Two proposed lower bounds for three attracting masses, 1, 5 and 9

In the 3D continuum (ħ = 1), three particles with masses 1, 5 and 9 have
H = p₁²/2 + p₂²/10 + p₃²/18 − 2/r₁₂ − 5/r₁₃ − 3/r₂₃.
E is the bottom of the spectrum at zero total momentum.
Test these claims.
(a) The local energy of exp(−5r₁₂/3 − 9r₁₃/2 − 135r₂₃/14) is −575/21 − (15/2)·cos θ₁ − (45/14)·cos θ₂ − (135/28)·cos θ₃, with θᵢ the angle at i. A triangle's cosines sum to at most 3/2, at 60°, so E ≥ −575/21 − (15/2 + 45/14 + 135/28)/2.
(b) Replace each −g/r by its tangent in r², −3g/(2d) + gr²/(2d³), with g/d³ = 7mᵢmⱼ. All six modes then have frequency √105, so E ≥ 3√105 − 1.5·(140^(1/3) + 1575^(1/3) + 2835^(1/3)).

Final and intermediate bounds are rounded outwards (lower ones down, upper ones up) unless marked otherwise, with their coefficients rounded in the safe direction. The gap comes from the printed bounds.

1. A trial state. Any state's mean energy bounds E from above. Put r₁₂ = x + y, r₁₃ = x + z, r₂₃ = y + z, with volume r₁₂r₁₃r₂₃ dx dy dz. For the weight exp(−αx − βy − γz), let Π = αβγ. In units of 1/Π³, the overlap (the integral of 1) is 2(α + β + γ)(αβ + αγ + βγ) − 4Π, and the integral of 1/r₁₂ is 2α²β² + (α + β + γ)Π. By parts, ψ = e^(−F) has ⟨p²⟩ = ⟨∇²F⟩/2. Take ψ = exp(−r₁₂/2 − r₁₃ − 5r₂₃/2).
ψ² has (α, β, γ) = (3, 6, 7), Π = 126 and overlap 2·16·81 − 4·126 = 2088. 1/r₁₂ gives 2·18² + 2016 = 2664, 1/r₁₃ gives 2·21² + 2016 = 2898 and 1/r₂₃ gives 2·42² + 2016 = 5544.
Then p₁² gives (1/2)·2664 + 2898 = 4230, p₂² gives (1/2)·2664 + (5/2)·5544 = 15192 and p₃² gives 2898 + (5/2)·5544 = 16758. The kinetic energy is (1/2)·4230 + 0.1·15192 + (1/18)·16758 = 4565.2 and the net attraction is 2·2664 + 5·2898 + 3·5544 = 36450.
Multiplying the exponents by λ gives ⟨H⟩ ≤ 2.1864λ² − 17.456λ. At λ ≈ 3.992, E ≤ −17.456²/(4·2.1864) ≤ −34.84.

2. A bound that holds. Each of these momenta is conjugate to its pair's separation, and is squared using p₁ + p₂ + p₃ = 0:
k₁₂ = 0.8p₁ − p₂/5, k₁₂² = 0.8p₁² + p₂²/5 − 0.16p₃²
k₁₃ = 0.9p₁ − p₃/10, k₁₃² = 0.9p₁² − 0.09p₂² + p₃²/10
k₂₃ = 0.7p₂ − 0.3p₃, k₂₃² = −0.21p₁² + 0.7p₂² + 0.3p₃²
The kinetic energy is at least 0.186k₁₂² + 0.423k₁₃² + 0.143k₂₃², term by term:
p₁²: 0.8·0.186 + 0.9·0.423 − 0.21·0.143 ≤ 1/2
p₂²: 0.2·0.186 − 0.09·0.423 + 0.7·0.143 ≤ 0.1
p₃²: −0.16·0.186 + 0.1·0.423 + 0.3·0.143 ≤ 1/18
As ak² − g/r ≥ −g²/(4a), E ≥ −(4/0.186 + 25/0.423 + 9/0.143)/4 ≥ −35.89.

3. The claims.
(a) comes to about −35.15, which the bounds here don't decide. The argument fails. With unequal weights the equilateral triangle isn't the worst: the cosine terms reach ((15/2)·(135/28)/(45/14) + (15/2)·(45/14)/(135/28) + (135/28)·(45/14)/(15/2))/2 ≈ 9.158, not 7.768.
(b) comes to −15.73 (rounded down), and is false: the trial state lies at least 19.11 below it. −1/r is concave in r², so its tangents lie above it, and the number is an upper bound.

Result: −35.89 ≤ E ≤ −34.84. The gap is 3.0% of the trial state's total binding, 34.84.